Band bottom of a centred rectangular array of quantum dots with plane group c2mm

A particle in the infinite continuum has H = −∇²/(4π²) + V. The cell is spanned by perpendicular vectors of lengths 1 and 1.5, with the extra translation (1/2, 1/2). With centres in fractional coordinates, V = −10 in a disc of radius 0.1 centred at (0, 1/2); V = −10 in a disc of radius 0.21 centred at (0, 0); and V = 0 elsewhere. Bound its least energy E₀.

Bounds are rounded outwards (lower ones down, upper ones up), and each term in a sum's upper bound is rounded up. Percentage widths come from the printed numbers.

The discs fill f = 2×π×0.1²/1.5 ≈ 0.041888 and 2×π×0.21²/1.5 ≈ 0.184726 of the cell. So ⟨V⟩ ≈ −2.2661, its variance is σ² ≈ 17.53, and −10 ≤ E₀ ≤ −2.26. Wave vectors are listed in the reciprocal basis, so exp(2πi G·r) is periodic for integers G = (h, j) with h + j even, and |G|² = h² + (4/9)j². The ground state is periodic, and every wave but the constant has kinetic energy t = |G|² ≥ 13/9. Temple's bound fails, since 13/9 − 10 doesn't exceed ⟨V⟩. Capping all those t at 13/9 lowers H to 13/9 + V minus 13/9 times the projector on the constant. So E is a lower bound if 13/9 + V − E is positive, with harmonic mean at least 13/9. At E = −8.93 that mean is 1/(0.041888/(13/9 − 1.07) + 0.184726/(13/9 − 1.07) + 0.773386/(13/9 + 8.93)) ≈ 1.471.

The Fourier coefficients are V(G) = Σ V f F S, where F = 2J₁(x)/x at x = 2π|G| × radius, and S is the mean of exp(−2πi G·r) over the centres. Let w sum |V(G)|² over a set of equivalent G, so that by Parseval the w total σ². Off the constant, H ≥ t − 10, so by the Schur complement any E below −77/9 with Σ w/(t − 10 − E) ≤ ⟨V⟩ − E is a lower bound. Try E = −9.77, with F and w calculated from unrounded values:

G | count | t | x | F | S | w | w/(t − 0.23) ≤
(1, 1) | 4 | 13/9 | 0.76, 1.59 | 0.930, 0.717 | −1, 1 | 3.494 | 2.878
(0, 2) | 2 | 16/9 | 0.84, 1.76 | 0.915, 0.660 | 1, 1 | 5.134 | 3.318
(2, 0) | 2 | 4 | 1.26, 2.64 | 0.815, 0.348 | 1, 1 | 1.941 | 0.515
(1, 3) | 4 | 5 | 1.40, 2.95 | 0.773, 0.242 | −1, 1 | 0.0613 | 0.013
(2, 2) | 4 | 52/9 | 1.51, 3.17 | 0.741, 0.172 | 1, 1 | 1.577 | 0.285
(0, 4) | 2 | 64/9 | 1.68, 3.52 | 0.688, 0.074 | 1, 1 | 0.360 | 0.053
(3, 1) | 4 | 85/9 | 1.93, 4.05 | 0.601, −0.043 | −1, 1 | 0.438 | 0.048
(2, 4) | 4 | 100/9 | 2.09, 4.40 | 0.543, −0.092 | 1, 1 | 0.0133 | 0.002

The remaining 4.51, or 26% of σ², has t ≥ 109/9 and adds at most 0.380. The total, 7.492, is under ⟨V⟩ − E ≥ 7.503, so E₀ ≥ −9.77, which is worse than −8.93.

Now keep all waves below t = Λ, and write [g] for a function's matrix in them. Schur's bound subtracts ([V²] − [V]²)/(Λ − 10 − E) from [V]. Capping the kinetic energy at Λ replaces [V] by [1/(Λ + V − E)]⁻¹ − Λ + E, since a positive g is at least [1/g]⁻¹. Either way, E is a lower bound if t plus that matrix has no eigenvalue below E.

waves | Λ | Ritz (upper) | Schur | capped | width/(⟨V⟩ − E₀) | time
1 | 13/9 | −2.26 | −10.65 | −8.93 | 119% | 5 ms
7 | 4 | −6.38 | −10.51 | −8.29 | 34% | 5 ms
23 | 100/9 | −7.81 | −8.13 | −8.00 | 3.4% | 7 ms
69 | 277/9 | −7.859 | −7.911 | −7.902 | 0.77% | 17 ms
201 | 85 | −7.8694 | −7.8803 | −7.8795 | 0.18% | 93 ms
597 | 256 | −7.8721 | −7.8743 | −7.8742 | 0.037% | 0.6 s

So −7.8742 ≤ E₀ ≤ −7.8721. From 69 waves on, the width falls about as Λ^−1.4. The Ritz state has kinetic energy 1.7, and 0.0044% and 95% of its weight in the two sets of discs, which fill 4.2% and 18%.

Second-order perturbation theory has Σw/t ≈ 2.419 + 2.888 + 0.485 + 0.012 + 0.273 + 0.051 + 0.046 + 0.001, plus at most 0.373. Its energy, in [−8.82, −8.44], is provably too low.

At other strengths:

V scaled by | ⟨V⟩ | capped, one wave | E₀ from 201 waves
−1 | 2.27 | 0.29 | [0.582, 0.587]
0.25 | −0.57 | −1.58 | [−1.163, −1.160]
1 | −2.27 | −8.93 | [−7.8795, −7.8694]
4 | −9.06 | −38.90 | [−37.389, −37.338]